Lower bounds from smaller clusters, for charges (+3, +3, −2, −4) of masses (1, 1, 1, 1)

Four point charges move in continuous three-dimensional space, with H = Σ pᵢ²/2mᵢ + Σᵢ<ⱼ qᵢqⱼ/rᵢⱼ and ħ = 1. Particles 1 to 4 have charges +3, +3, −2, −4 and masses 1, 1, 1, 1. E is the bottom of the spectrum, at zero total momentum, with identical particles symmetric in space. Labels such as 13 name groups of particles. Bound E by splitting H.

Bounds are rounded outwards (lower ones down, upper ones up). Gaps, and percentages of them, come from the printed numbers.

If H is split into pieces, E is at least the sum of their ground energies. An attraction −g/r with kinetic energy νk²/2, where the momentum k is conjugate to the separation, has the ground energy −g²/(2ν). An isolated pair has ν = 1/mᵢ + 1/mⱼ:
attracting pairs | g | ν | energy alone
13, 23 | 6 | 2 | −9
14, 24 | 12 | 2 | −36

Drop the repulsions (12, 34) and divide each particle's kinetic energy equally among its attractions. Rounded down, the pairs get ν₁₃ = ν₁₄ = ν₂₃ = ν₂₄ = 1, so E ≥ −½[2 × 36/1 + 2 × 144/1] = −180.00. Better, particle 1 gives 0.17 to 13 and 0.83 to 14; 2 gives 0.17 to 23 and 0.83 to 24; 3 gives 0.5 to 13 and 0.5 to 23; 4 gives 0.5 to 14 and 0.5 to 24. Then ν₁₃ = ν₂₃ = 0.67; ν₁₄ = ν₂₄ = 1.33, and E ≥ −½[2 × 36/0.67 + 2 × 144/1.33] ≥ −162.01.

At zero total momentum p₁ can be eliminated, and any combination Σcₙpₙ with cⱼ − cᵢ = 1 (and c₁ = 0) is conjugate to the separation of i and j. A semidefinite program picks
k₁₃ = 0.407p₂ + p₃ + 0.292p₄, ν₁₃ = 1.119
k₁₄ = 0.688p₂ + 0.495p₃ + p₄, ν₁₄ = 1.72
k₂₃ = −0.407p₂ + 0.593p₃ − 0.114p₄, ν₂₃ = 1.119
k₂₄ = −0.688p₂ − 0.193p₃ + 0.312p₄, ν₂₄ = 1.72
To three decimals, Σνk² is 1.999p₂² + 1.998p₃² + 1.997p₄² + 1.999p₂·p₃ + 1.998p₂·p₄ + 1.998p₃·p₄, and twice the kinetic energy is 2p₂² + 2p₃² + 2p₄² + 2p₂·p₃ + 2p₂·p₄ + 2p₃·p₄. Unrounded, the latter minus the former is positive semidefinite. So E ≥ −½[2 × 36/1.119 + 2 × 144/1.72] ≥ −115.90.

A triple can also keep part of a repulsion. Each takes a positive part of the kinetic form, which fixes its three ν (rounded here, with their shares of the isolated values; the rest of each is spent in triples that lack that pair). Its energy is at least inf (hφ)/φ for its Hamiltonian h and any φ > 0 (Barta). Here log φ is a polynomial of 255 terms in compactified distances, and Bernstein expansions verify the infimum. With optimized shares:
134 (and likewise 234): potential −5.88/r₁₃ − 3.12/r₁₄ + 4/r₃₄, with ν₁₃ = 1.5231 (76%), ν₁₄ = 0.5954 (30%), ν₃₄ = 0.4085 (20%). Its pair 13 alone would have −11.35, and the triple is above −11.509.
123: potential −0.12/r₁₃ − 0.12/r₂₃ + 0.09/r₁₂, with ν₁₃ = 0.04220 (2.1%), ν₂₃ = 0.04220 (2.1%), ν₁₂ = 0.00115 (0.058%). Its pair 13 alone would have −0.171, and the triple is above −0.244.
124: potential −8.88/r₁₄ − 8.88/r₂₄ + 8.91/r₁₂, with ν₁₄ = 1.391 (70%), ν₂₄ = 1.391 (70%), ν₁₂ = 0.637 (32%). Its pair 14 alone would have −28.34, and the triple is above −30.416.
So E ≥ −2 × 11.509 − 0.244 − 30.416 ≥ −53.68.

From above, 200 correlated Gaussians give E ≤ −50.17, in ball arithmetic. Relative to that energy:
pieces | E ≥ | gap | seconds
pairs, equal shares | −180.00 | 259% | –
pairs, tuned shares | −162.01 | 223% | –
pairs, mixed momenta | −115.90 | 131% | 0.03
triples | −53.68 | 7.0% | 81
Thus −53.68 ≤ E ≤ −50.17, from the row for triples. Triples close 95% of the gap that pairs leave.

The rest is uncertified. The triples' own trial energies add up to −53.38, so up to about 8.5% of their gap comes from bounding them, and the rest from the splitting. With the repulsions dropped, the best triples would give about −113. In the Gaussian state the repulsion is 23.1 (12) and 15.7 (34), or 59% of the pairs' gap of 65.73. Each triple's mean in that state exceeds its bound. The last column is the loss, relative to |E|, of the best splitting without that triple and its copies.
triple | mean | excess, over all copies | loss without it
134 (×2) | −10.371 | 2.276 | 44%
123 | −0.163 | 0.081 | under 0.5%
124 | −29.271 | 1.145 | 52%

The relaxations' optimal ⟨1/r⟩, beside the Gaussian state's:
pairs | coupling | pairs' optimum | triples' optimum | Gaussians
12 | +9 | dropped | 2.2 | 2.57
13, 23 | −6 | 5.36 | 2.8 | 2.35
14, 24 | −12 | 6.98 | 4.5 | 4.62
34 | +8 | dropped | 1.9 | 1.96